30 free fermions in a polyomino of 16 squares

A B C · ·
D E F G ·
H I J K L
M N O P ·

A to P are unit squares. Spinless fermions fill the lowest 30 levels λₙ of the continuum −∇² in their union, which has hard walls. Bound each level and the total energy. Which level is sin πx sin πy?

Bounds are rounded outwards (lower ones down, upper ones up). Gaps and percentages come from the printed bounds.

With area 16, the Li–Yau bound on the sum is 2π×30²/16 ≥ 353.4. Cutting the region into rectangles, and freeing each side that isn't entirely wall, lowers every level. A rectangle's levels are π² times the sum of (half-waves/length)² along x and y:

piece | size | hard on | levels/π²
ABCDEFHIJMNO | 3×4 | left, bottom, top | (1/6)² + (1/4)² = 13/144; (1/6)² + (1/2)² = 5/18; (1/2)² + (1/4)² = 5/16; (1/2)² + (1/2)² = 1/2; (1/6)² + (3/4)² = 85/144; (5/6)² + (1/4)² = 109/144; (1/2)² + (3/4)² = 13/16; (5/6)² + (1/2)² = 17/18; (1/6)² + 1 = 37/36; (1/2)² + 1 = 5/4; (5/6)² + (3/4)² = 181/144; (7/6)² + (1/4)² = 205/144; (1/6)² + (5/4)² = 229/144; (7/6)² + (1/2)² = 29/18; (5/6)² + 1 = 61/36; (1/2)² + (5/4)² = 29/16; (7/6)² + (3/4)² = 277/144; (5/6)² + (5/4)² = 325/144; (1/6)² + (3/2)² = 41/18; (3/2)² + (1/4)² = 37/16; (7/6)² + 1 = 85/36; (1/2)² + (3/2)² = 5/2; (3/2)² + (1/2)² = 5/2; too high: (3/2)² + (3/4)² = 45/16
GKP | 1×3 | bottom, top | 0 + (1/3)² = 1/9; 0 + (2/3)² = 4/9; 0 + 1 = 1; 1 + (1/3)² = 10/9; 1 + (2/3)² = 13/9; 0 + (4/3)² = 16/9; 1 + 1 = 2; too high: 0 + (5/3)² = 25/9
L | 1×1 | right, bottom, top | (1/2)² + 1 = 5/4; too high: (3/2)² + 1 = 13/4

Hard partitions raise every level:

piece | size | levels/π²
ABC | 3×1 | (1/3)² + 1 = 10/9; (2/3)² + 1 = 13/9; 1 + 1 = 2; (4/3)² + 1 = 25/9; too high: (5/3)² + 1 = 34/9
DEFGHIJKMNOP | 4×3 | (1/4)² + (1/3)² = 25/144; (1/2)² + (1/3)² = 13/36; (1/4)² + (2/3)² = 73/144; (3/4)² + (1/3)² = 97/144; (1/2)² + (2/3)² = 25/36; (3/4)² + (2/3)² = 145/144; (1/4)² + 1 = 17/16; 1 + (1/3)² = 10/9; (1/2)² + 1 = 5/4; 1 + (2/3)² = 13/9; (3/4)² + 1 = 25/16; (5/4)² + (1/3)² = 241/144; (1/4)² + (4/3)² = 265/144; 1 + 1 = 2; (5/4)² + (2/3)² = 289/144; (1/2)² + (4/3)² = 73/36; (3/4)² + (4/3)² = 337/144; (3/2)² + (1/3)² = 85/36; (5/4)² + 1 = 41/16; (3/2)² + (2/3)² = 97/36; 1 + (4/3)² = 25/9; (1/4)² + (5/3)² = 409/144; (1/2)² + (5/3)² = 109/36; (7/4)² + (1/3)² = 457/144; (3/2)² + 1 = 13/4; too high: (3/4)² + (5/3)² = 481/144
L | 1×1 | 1 + 1 = 2; too high: 1 + 2² = 5

Crouzeix–Raviart levels μₙ on triangles of diameter at most h give 1/λₙ ≤ 1/μₙ + (0.1893h)² (Liu). This proves λ₃₅ ≥ 32.7, which lets the Lehmann–Goerisch method turn 34 piecewise polynomial Ritz functions into lower bounds. Level by level, there are four lower bounds and two upper ones:

n | ≥ cut | ≥ enclosing 5×4 box | ≥ Liu | ≥ Lehmann | ≤ Ritz | ≤ partitioned
1 | 0.89 | 1.01 | 1.32 | 1.33114 | 1.33115 | 1.72
2 | 1.09 | 2.19 | 2.99 | 2.99903 | 2.99904 | 3.57
3 | 2.74 | 2.86 | 3.52 | 3.53956 | 3.53957 | 5.01
4 | 3.08 | 4.04 | 5.38 | 5.40710 | 5.40711 | 6.65
5 | 4.38 | 4.16 | 6.04 | 6.06594 | 6.06595 | 6.86
6 | 4.93 | 5.94 | 6.67 | 6.69798 | 6.69800 | 9.94
7 | 5.82 | 6.02 | 8.05 | 8.07845 | 8.07846 | 10.49
8 | 7.47 | 6.93 | 9.44 | 9.51273 | 9.51276 | 10.97
9 | 8.01 | 7.13 | 10.15 | 10.20249 | 10.20251 | 10.97
10 | 9.32 | 8.78 | 10.66 | 10.71082 | 10.71083 | 12.34
11 | 9.86 | 9.10 | 11.94 | 12.01139 | 12.01141 | 14.26
12 | 10.14 | 10.26 | 12.35 | 12.42916 | 12.42918 | 14.26
13 | 10.96 | 10.48 | 13.61 | 13.70294 | 13.70296 | 15.43
14 | 12.33 | 11.44 | 14.83 | 14.92480 | 14.92482 | 16.52
15 | 12.33 | 11.86 | 15.69 | 15.79311 | 15.79313 | 18.17
16 | 12.40 | 12.33 | 16.23 | 16.36462 | 16.36464 | 19.74
17 | 14.05 | 13.42 | 16.82 | 16.95745 | 16.95747 | 19.74
18 | 14.25 | 14.82 | 18.19 | 18.36513 | 18.36518 | 19.74
19 | 15.69 | 15.42 | 18.88 | 19.03104 | 19.03107 | 19.81
20 | 15.90 | 15.81 | 19.60 | 19.73920 | 19.73921 | 20.02
21 | 16.72 | 16.18 | 21.07 | 21.25613 | 21.25617 | 23.10
22 | 17.54 | 16.67 | 21.46 | 21.67463 | 21.67473 | 23.31
23 | 17.88 | 17.00 | 22.54 | 22.79288 | 22.79297 | 25.30
24 | 18.98 | 18.97 | 23.02 | 23.27642 | 23.27650 | 26.60
25 | 19.73 | 19.73 | 24.52 | 24.76701 | 24.76727 | 27.42
26 | 22.27 | 19.76 | 25.33 | 25.58789 | 25.58827 | 27.42
27 | 22.48 | 19.96 | 25.75 | 26.06435 | 26.06466 | 28.04
28 | 22.82 | 21.73 | 26.15 | 26.43483 | 26.43523 | 29.89
29 | 23.30 | 21.81 | 27.93 | 28.28588 | 28.28649 | 31.33
30 | 24.67 | 22.60 | 29.34 | 29.75356 | 29.75484 | 32.08

Below, bracketing sums the cut and partitioned columns, and the finer Liu row and the last row sum theirs. The other rows are separate runs. Rows with a polynomial degree use Lehmann–Goerisch and Ritz, on meshes that are plain or graded towards the re-entrant corners. Liu's totals are compared with the last upper bound.

method | size | total ≥ | total ≤ | gap/upper | time
bracketing | 3 and 3 pieces | 382 | 531 | 28% | –
Liu, h = 0.35 | 732 edges | 417.6 | – | 12% | 0.2 s
Liu, h = 0.088 | 12144 edges | 469.4 | – | 0.92% | 4.7 s
degree 2 | 221 functions | no bound, as Ritz value 34 is 34.44 | 492.3 | – | 30 ms
degree 3 | 523 functions | 464 | 475 | 2.3% | 0.1 s
degree 3, graded | 829 functions | 468.5 | 474.5 | 1.3% | 0.2 s
degree 5, graded | 3251 functions | 473.7576 | 473.7616 | 0.00084% | 0.6 s

The function sin πx sin πy vanishes on every grid line, so 2π² = 19.739… is an exact level. Only the enclosure of λ₂₀ contains it, so it is that level, and simple. It has 16 nodal domains, where Courant's theorem allows 20.